Building the Kantorovich potential of four electrons on 11 sites of a triangular lattice

A finite lattice model has four electrons, at most one per site. Along two unit vectors at 60°, the sites are A (3,0), B (2,1), C (3,1), D (2,2), E (3,2), F (1,3), G (2,3), H (0,4), J (1,4), K (2,4), L (1,5):

    A
   B C
    D E
   F G
  H J K
     L

The softened Coulomb pair energy 240/(r + 2) is rounded to w = 80, 64, 60, 52, 48, 44, 43, 38 at squared distances r² = 1, 3, 4, 7, 9, 12, 13, 19. The mean occupations are ρ = A 0.2, B 0.3, C 0.25, D 0.4, E 0.3, F 0.8, G 0.4, H 0.4, J 0.4, K 0.3, L 0.25. A plan is a mixture of configurations (lists of occupied sites) with these means, and V is the least mean repulsion of any plan. No quantum state with these occupations has less.

The pair energies are
   B  C  D  E  F  G  H  J  K  L
A 80 80 64 60 52 52 43 44 43 38
B    80 80 64 64 60 52 52 48 43
C       80 80 60 64 48 52 52 44
D          80 80 80 60 64 60 52
E             64 80 52 60 64 52
F                80 80 80 64 60
G                   64 80 80 64
H                      80 60 64
J                         80 80
K                            80

Given any potential u on the sites, call a configuration's repulsion minus its sum of u its net energy. If c is the lowest of the 330 net energies, averaging gives V ≥ c + Σ u_i ρ_i. Start from the Fermi–Amaldi potential, 3/4 of Σ_{j≠i} w_ij ρ_j, rounded: u = A 155, B 172, C 177, D 193, E 183, F 170, G 197, H 174, J 190, K 179, L 167. The lowest is ADHK, with c = 330 − 155 − 193 − 174 − 179 = −371, so V ≥ −371 + 714.8 = 343.8.

If every lowest configuration has at most k electrons in a set S, but ρ(S) > k, raising u on S by δ gains δ(ρ(S) − k), until a fuller configuration ties. Each step scans many sets for an S with a large gain. It lists the configurations that are lowest, then one that ties with them soonest and its present net energy.
1. S = F has ρ = 0.8 but gets none from ADHK. AEFL has 1 there, at 326 − 155 − 183 − 170 − 167 = −349, so δ = 22. Now u = (155, 172, 177, 193, 183, 192, 197, 174, 190, 179, 167), c = −371, V ≥ 361.4.
2. S = CDFJ has ρ = 1.85 but gets 1 from ADHK, AEFL. ADJL has 2 there, at 342 − 155 − 193 − 190 − 167 = −363, so δ = 8. Now u = (155, 172, 185, 201, 183, 200, 197, 174, 198, 179, 167), c = −379, V ≥ 368.2.
3. S = DEFGH has ρ = 2.3 but gets at most 2 from ADHK, ADJL, AEFL, CDHK, CDHL, CDJL. DEHL has 3 there, at 360 − 201 − 183 − 174 − 167 = −365, so δ = 14. Now u = (155, 172, 185, 215, 197, 214, 211, 188, 198, 179, 167), c = −407, V ≥ 372.4.
4. S = BDFGJK has ρ = 2.6 but gets at most 2 from ADHK, AEFL, CDHK, CDHL, DEHL. ADFK has 3 there, at 363 − 155 − 215 − 214 − 179 = −400, so δ = 7. Now u = (155, 179, 185, 222, 197, 221, 218, 188, 205, 186, 167), c = −421, V ≥ 376.6.
5. S = BEFGHJL has ρ = 2.85 but gets 1 from ADFK, ADHK, CDHK. ADGH has 2 there, at 363 − 155 − 222 − 218 − 188 = −420, so δ = 1. Now u = (155, 180, 185, 222, 198, 222, 219, 189, 206, 186, 168), c = −422, V ≥ 378.45.
6. S = BDFGHJKL has ρ = 3.25 but gets 3 from ADFK, ADGH, ADHK, BEFJ, CDHK, CFGL, DEFL. BFGL has 4 there, at 371 − 180 − 222 − 219 − 168 = −418, so δ = 4. Now u = (155, 184, 185, 226, 198, 226, 223, 193, 210, 190, 172), c = −434, V ≥ 379.45.
7. S = FGHJK has ρ = 2.3 but gets at most 2 from ADFK, ADGH, ADHK, BEFJ, BFGL, CDHK, CFGL, DEFL. CFGH has 3 there, at 396 − 185 − 226 − 223 − 193 = −431, so δ = 3. Now u = (155, 184, 185, 226, 198, 229, 226, 196, 213, 193, 172), c = −440, V ≥ 380.35.
8. S = GJK has ρ = 1.1 but gets 1 from ADFK, ADGH, ADHK, BEFJ, BFGL, CDHK, CFGH, CFGL, DFHK. CFGJ has 2 there, at 416 − 185 − 229 − 226 − 213 = −437, so δ = 3. Now u = (155, 184, 185, 226, 198, 229, 229, 196, 216, 196, 172), c = −443, V ≥ 380.65.
9. S = HJL has ρ = 1.05 but gets at most 1 from ADFK, ADGH, ADHK, BEFJ, BFGL, CDHK, CFGH, CFGJ, CFGL, DFHK, DGHK. DEHJ has 2 there, at 396 − 226 − 198 − 196 − 216 = −440, so δ = 3. Now u = (155, 184, 185, 226, 198, 229, 229, 199, 219, 196, 175), c = −446, V ≥ 380.8.
10. S = AEFGHJKL has ρ = 3.05 but gets at most 3 from ADGH, ADHK, BEFJ, BFGL, CDHK, CFGH, CFGJ, CFGL, DEHJ, DFHK, DGHK. AFGJ has 4 there, at 388 − 155 − 229 − 229 − 219 = −444, so δ = 2. Now u = (157, 184, 185, 226, 200, 231, 231, 201, 221, 198, 177), c = −452, V ≥ 380.9.

The lowest configurations can now be mixed into ρ, and such a plan attains the bound:
probability | configuration | repulsion | sum of u
0.25 | BEFJ | 64 + 64 + 52 + 64 + 60 + 80 = 384 | 836
0.2 | CFGL | 60 + 64 + 44 + 80 + 60 + 64 = 372 | 824
0.2 | DFHK | 80 + 60 + 60 + 80 + 64 + 60 = 404 | 856
0.1 | ADHK | 64 + 43 + 43 + 60 + 60 + 60 = 330 | 782
0.05 | ADGH | 64 + 52 + 43 + 80 + 60 + 64 = 363 | 815
0.05 | AFGJ | 52 + 52 + 44 + 80 + 80 + 80 = 388 | 840
0.05 | BFGL | 64 + 60 + 43 + 80 + 60 + 64 = 371 | 823
0.05 | CFGJ | 60 + 64 + 52 + 80 + 80 + 80 = 416 | 868
0.05 | DEHJ | 80 + 60 + 64 + 52 + 60 + 80 = 396 | 848
Hence V = 0.25·384 + 0.2·372 + 0.2·404 + 0.1·330 + 0.05·363 + 0.05·388 + 0.05·371 + 0.05·416 + 0.05·396 = 380.9, which is 95.04 below the mean field, Σ_{i<j} w_ij ρ_i ρ_j ≈ 475.94. Relative to that 95.04, the gap was 39% initially, 13% after step 2, 2.6% after step 5, 0.26% after step 8 and 0.11% after step 9.